Quantum Max Cut on a graph with 11 vertices and 18 edges

On 11 qubits, hᵢⱼ = (1 − SWAPᵢⱼ)/2 projects on a singlet. Bound the top eigenvalue λ of Σ hᵢⱼ over the 18 edges 1–2, 1–3, 1–5, 2–3, 2–10, 3–4, 4–5, 4–11, 5–6, 5–10, 6–7, 6–11, 7–8, 7–9, 8–9, 8–11, 9–10, 10–11.

Bounds are rounded outwards (lower ones down, upper ones up). Percentages come from the printed bounds, and the share of λ that the matching achieves is rounded down.

Any state's score bounds λ from below. A maximum cut, {1,4,6,8,10} | {2,3,5,7,9,11}, misses 2–3, 7–9, and scores 16/2 as a product state. Singlets on the matching 2–10, 3–4, 5–6, 7–9, 8–11 leave 1/4 on the other edges, and score 5 + 13/4 = 8.25.

From above, a star of d edges has Σh ≤ (d+1)/2, so the positive parts of 2⟨h⟩ − 1 form a fractional matching. Its dual, yᵢ + yⱼ ≥ 1 with y = 1/2 on every vertex, gives λ ≤ (18 + 5.5)/2 = 11.75.

Squares of Hermitian operators are nonnegative, and expand by h² = h and {hᵢⱼ, hᵢₖ} = (hᵢⱼ + hᵢₖ − hⱼₖ)/2. Images are under (1 8)(2 9)(3 7)(4 6)(5 11).
  (3 − 2h₃,₄ − (h₄,₅ + h₄,₁₁))² = 9 − 6h₃,₄ − 3.5(h₄,₅ + h₄,₁₁) − (h₃,₅ + h₃,₁₁) − 0.5h₅,₁₁, weight 16, 2 images
  (4 − 3h₁,₅ − (h₄,₅ + h₅,₆ + h₅,₁₀))² = 16 − 10.5h₁,₅ − 4.5(h₄,₅ + h₅,₆ + h₅,₁₀) − 1.5(h₁,₄ + h₁,₆ + h₁,₁₀) − 0.5(h₄,₆ + h₄,₁₀ + h₆,₁₀), weight 9, 2 images
  (4 − 2(h₂,₁₀ + h₉,₁₀) − (h₅,₁₀ + h₁₀,₁₁))² = 16 − 8(h₂,₁₀ + h₉,₁₀) − 4.5(h₅,₁₀ + h₁₀,₁₁) − (h₂,₅ + h₂,₁₁ + h₅,₉ + h₉,₁₁) − 2h₂,₉ − 0.5h₅,₁₁, weight 12
  (3 − 2(h₁,₂ + h₁,₃ + h₂,₃))² = 9 − 6(h₁,₂ + h₁,₃ + h₂,₃), weight 16, 2 images
The weighted sum is ≥ 0, with constant 2×16×9 + 2×9×16 + 12×16 + 2×16×9 = 1056. Dropping non-edges, each coefficient of −h should reach 96:
  1–2, 8–9: 16×6 = 96
  1–3, 7–8: 16×6 = 96
  1–5, 8–11: 9×10.5 = 94.5, short by 1.5 each
  2–3, 7–9: 16×6 = 96
  2–10, 9–10: 12×8 = 96
  3–4, 6–7: 16×6 = 96
  4–5, 6–11: 16×3.5 + 9×4.5 = 96.5
  4–11, 5–6: 16×3.5 + 9×4.5 = 96.5
  5–10, 10–11: 9×4.5 + 12×4.5 = 94.5, short by 1.5 each
Since h ≤ 1, λ ≤ (1056 + 6)/96 = 11.0625.

Diagonalization certifies 10.23725 ≤ λ ≤ 10.23726. Measured from the lower end, the stars are 15% off and these squares 8.1%. At level k of a hierarchy, a semidefinite program finds the best sum of squares of degree-k polynomials in Paulis or swaps:
  Pauli level 1 (30 moments): λ ≤ 15.1261, 48% off
  swap level 1 (540 moments, 0.1 s): λ ≤ 10.4431, 2.0% off
  Pauli level 2 (540 moments, 0.2 s): λ ≤ 10.3321, 0.93% off
  swap level 1 plus products of two edges (2356 moments, 9 s): λ ≤ 10.23762, 0.0036% off

Uncertified ⟨h⟩ at swap level 1 (in brackets, the top eigenstate), for one edge of each symmetry class: 0.58 (0.60) on 1–2, 0.58 (0.66) on 1–3, 0.69 (0.64) on 1–5, 0.27 (0.11) on 2–3, 0.67 (0.65) on 2–10, 0.77 (0.77) on 3–4, 0.57 (0.60) on 4–5, 0.58 (0.53) on 4–11, 0.51 (0.54) on 5–10. The relaxation puts 17.661 on the 55 pairs within {1…11}, where a total spin ≥ 1/2 allows (11 − 1)(11 + 3)/8 = 17.5. That constraint alone gives 10.4246, closing 9% of the gap.

Total spin 11/2 scores 0. For each lower total spin S, the top eigenvalue, and its bound from swap level 1 with ⟨hS²⟩ = S(S+1)⟨h⟩ imposed:
  S = 9/2, irrep [10,1], dimension 11 − 1 = 10: 3.320; bound 3.320
  S = 7/2, irrep [9,2], dimension 55 − 11 = 44: 5.892; bound 6.087
  S = 5/2, irrep [8,3], dimension 165 − 55 = 110: 7.853; bound 8.214
  S = 3/2, irrep [7,4], dimension 330 − 165 = 165: 9.352; bound 9.661
  S = 1/2, irrep [6,5], dimension 462 − 330 = 132: 10.237; bound 10.420
Only S = 1/2 has a bound reaching λ.

By the printed squares alone, the matching achieves 8.25/11.0625 ≥ 74.5% of λ.